A sum of squares for free fermions on an infinite strip of fused hexagons

The c are fermion operators, and n = c†c. The number of particles is free. H is the sum of h over all shifts of the site numbers by multiples of 4. Enclose the ground-state energy per cell, e₀, for
  h = −(c†₁c₂ + c†₁c₃ + c†₂c₄ + c†₃c₅ + c†₄c₆ + h.c.)

Bounds are rounded outwards (lower ones down, upper ones up). Percentages come from the rounded numbers as printed.

The aim is to write the energy as a constant plus squares A†A, whose means cannot be negative. H is unchanged by complex conjugation and shifts. Average the ground state over the group that these generate, and write ≃ between operators that then have equal means. Then h ≃ −2c†₁c₂ − 2c†₁c₃ − 2c†₂c₄ − 2c†₃c₅ − 2c†₄c₆. Take
  A₁ = 2c₃ − 3c₅ + c₆ + 2c₇
    A₁†A₁ = 4n₃ + 9n₅ + n₆ + 4n₇ − (6c†₃c₅ − 2c†₃c₆ − 4c†₃c₇ + 3c†₅c₆ + 6c†₅c₇ − 2c†₆c₇ + h.c.) ≃ 9n₁ + n₂ + 8n₃ − 6c†₁c₂ − 12c†₁c₃ + 4c†₂c₃ − 12c†₃c₅ + 4c†₃c₆ + 8c†₃c₇
  A₂ = 2c₄ + c₅ − 3c₆ + 2c₈
    A₂†A₂ = 4n₄ + n₅ + 9n₆ + 4n₈ + (2c†₄c₅ − 6c†₄c₆ + 4c†₄c₈ − 3c†₅c₆ + 2c†₅c₈ − 6c†₆c₈ + h.c.) ≃ n₁ + 9n₂ + 8n₄ − 6c†₁c₂ + 4c†₁c₄ − 12c†₂c₄ + 4c†₄c₅ − 12c†₄c₆ + 8c†₄c₈
  A₃ = 2c†₃ + 3c†₅ + c†₆ + 2c†₇
    A₃†A₃ = 18 − 4n₃ − 9n₅ − n₆ − 4n₇ − (6c†₃c₅ + 2c†₃c₆ + 4c†₃c₇ + 3c†₅c₆ + 6c†₅c₇ + 2c†₆c₇ + h.c.) ≃ 18 − 9n₁ − n₂ − 8n₃ − 6c†₁c₂ − 12c†₁c₃ − 4c†₂c₃ − 12c†₃c₅ − 4c†₃c₆ − 8c†₃c₇
  A₄ = 2c†₄ + c†₅ + 3c†₆ + 2c†₈
    A₄†A₄ = 18 − 4n₄ − n₅ − 9n₆ − 4n₈ − (2c†₄c₅ + 6c†₄c₆ + 4c†₄c₈ + 3c†₅c₆ + 2c†₅c₈ + 6c†₆c₈ + h.c.) ≃ 18 − n₁ − 9n₂ − 8n₄ − 6c†₁c₂ − 4c†₁c₄ − 12c†₂c₄ − 4c†₄c₅ − 12c†₄c₆ − 8c†₄c₈
Let W = A₁†A₁ + A₂†A₂ + A₃†A₃ + A₄†A₄, and compare it with the energy term by term:
operator | coefficient in W | in 12h
c†₁c₂ | −6 − 6 − 6 − 6 = −24 | −24
c†₁c₃ | −12 − 12 = −24 | −24
c†₂c₄ | −12 − 12 = −24 | −24
c†₃c₅ | −12 − 12 = −24 | −24
c†₄c₆ | −12 − 12 = −24 | −24
n₃ | 8 − 8 = 0 | 0
c†₃c₆ | 4 − 4 = 0 | 0
c†₃c₇ | 8 − 8 = 0 | 0
n₁ | 9 + 1 − 9 − 1 = 0 | 0
n₂ | 1 + 9 − 1 − 9 = 0 | 0
c†₂c₃ | 4 − 4 = 0 | 0
n₄ | 8 − 8 = 0 | 0
c†₄c₅ | 4 − 4 = 0 | 0
c†₄c₈ | 8 − 8 = 0 | 0
c†₁c₄ | 4 − 4 = 0 | 0
1 | 18 + 18 = 36 | 0
So 12h ≃ W − 36. As ⟨W⟩ ≥ 0, e₀ ≥ −3.

For an upper bound, take the state (unnormalized; a ket lists its sites' occupations, and its own creation operators stand in the order of those sites), repeated every four sites:
  2|1100⟩ + |1010⟩ + 2|1001⟩ − 2|0110⟩ + |0101⟩ + 2|0011⟩ on sites 4, 5, 6 and 7, with ⟨c†₅c₆⟩ = 2/9, ⟨c†₅c₇⟩ = ⟨c†₄c₆⟩ = 4/9
The blocks are created one after another. Between two of them, hopping has mean 0, and densities are independent. This gives −2·(2/9) − 4·(4/9) = −20/9 from the hopping. So ⟨h⟩ = −20/9 ≤ −2.2222.

Hence −3 ≤ e₀ ≤ −2.2222, a gap of 35% of the energy that the trial state gains by hopping (2.222). A ring of 12 sites gives −2.865 (uncertified).